Frustrating spins 1/2 on a polyhedron of 8 triangles and 5 quadrilaterals

All 11 sites have spin s = 1/2. H = Σ J Sᵢ·Sⱼ over 22 bonds:
J = 1 on the path 4–5–…–10, 1–2, 1–9, 2–3, 2–4, 2–8, 3–5, 4–9, 5–8, 5–10, 7–10, 7–11, 9–11
J = x on 1–4, 3–4, 6–10, 10–11
As x rises from 0, bound the first point x* at which the ground state's total spin changes.

Bounds are rounded outwards (lower ones down, upper ones up), and the intercepts and slopes of the states' lines are rounded up. Percentages come from the printed bounds.

Write H = A + xB. For x ≤ 0, Lieb–Mattis applies to the sublattices {1,3,4,6,8,10,11} and {2,5,7,9}, of spins 7×1/2 = 7/2 and 4×1/2 = 2, so S = 3/2. Let E be the lowest energy with S = 3/2, and F that of the other 5 sectors. Certified diagonalization (<0.1 s) gives, at x = 0:
S | multiplets | energy ≥ | slope ⟨B⟩ ≤
1/2 | 132 | −5.538 | 0.702
3/2 | 165 | −6.313 | 0.963
5/2 | 110 | −4.609 | 0.958
7/2 | 44 | −2.292 | 0.948
9/2 | 10 | 0.719 | 0.964
The one sector left out has energy ≥ 4.499.

Split B into solvable pieces, with S(…) summing spins:
  S₄·S(1,3) ≥ −(1/2)×(1 + 1) = −1; likewise S₁₀·S(6,11)
So B ≥ −2×1 = −2. By Weyl, F ≥ −5.538 − 2x while E's state at x = 0 gives E ≤ −6.312 + 0.963x, so x* ≥ 0.774/2.963 ≥ 0.261.

E and F are concave, so they lie above their chords and below their states' lines ⟨A⟩ + x⟨B⟩. The spin holds while one of E's lines is under F's chords, and has changed once one of F's lines is under E's chords. A coarse scan first finds the spin changed at x = 1, so start there.
x = 1: E ≥ −5.371 with line −6.264 + 0.894x, and F ≥ −5.541 (S = 1/2) with line −4.798 − 0.741x.
  −6.264 + 0.894x minus F's chord is −0.726 at 0 and 0.171 at 1, so x* ≥ 1×0.726/0.897 ≥ 0.809.
  −4.798 − 0.741x minus E's chord is 1.515 at 0 and −0.168 at 1, so x* ≤ 1×1.515/1.683 ≤ 0.901.
x = 0.85: E ≥ −5.507 with line −6.289 + 0.921x, and F ≥ −5.465 (S = 1/2) with line −5.141 − 0.38x.
  [0, 0.85] is safe: at worst, at 0.85, −5.506 < −5.465.
  −6.289 + 0.921x minus F's chord is −0.04115 at 0.85 and 0.173 at 1, so x* ≥ 0.85 + 0.15×0.04115/0.21415 ≥ 0.8788.
  −5.141 − 0.38x minus E's chord is 0.043 at 0.85 and −0.15 at 1, so x* ≤ 0.85 + 0.15×0.043/0.193 ≤ 0.8835.
x = 0.885: E ≥ −5.4749 with line −6.2852 + 0.9157x, and F ≥ −5.4784 (S = 1/2) with line −5.1304 − 0.3931x.
  −6.2852 + 0.9157x minus F's chord is −0.041855 at 0.85 and 0.0035945 at 0.885, so x* ≥ 0.85 + 0.035×0.041855/0.0454495 ≥ 0.8822.
  −5.1304 − 0.3931x minus E's chord is 0.042465 at 0.85 and −0.0033935 at 0.885, so x* ≤ 0.85 + 0.035×0.042465/0.0458585 ≤ 0.8825.

So 0.8822 ≤ x* ≤ 0.8825. The width is 0.034% of the lower end, and Weyl's bound reached 30% of that end. To first order in x, S = 1/2 would cross at (−5.538 + 6.313)/(0.963 − 0.702) ≈ 2.97. Classical spins start to cant near 0.839. Further diagonalization finds a ground state with S = 1/2 at x = 0.885, 1, 1.5, 2, 3, 5 and 10.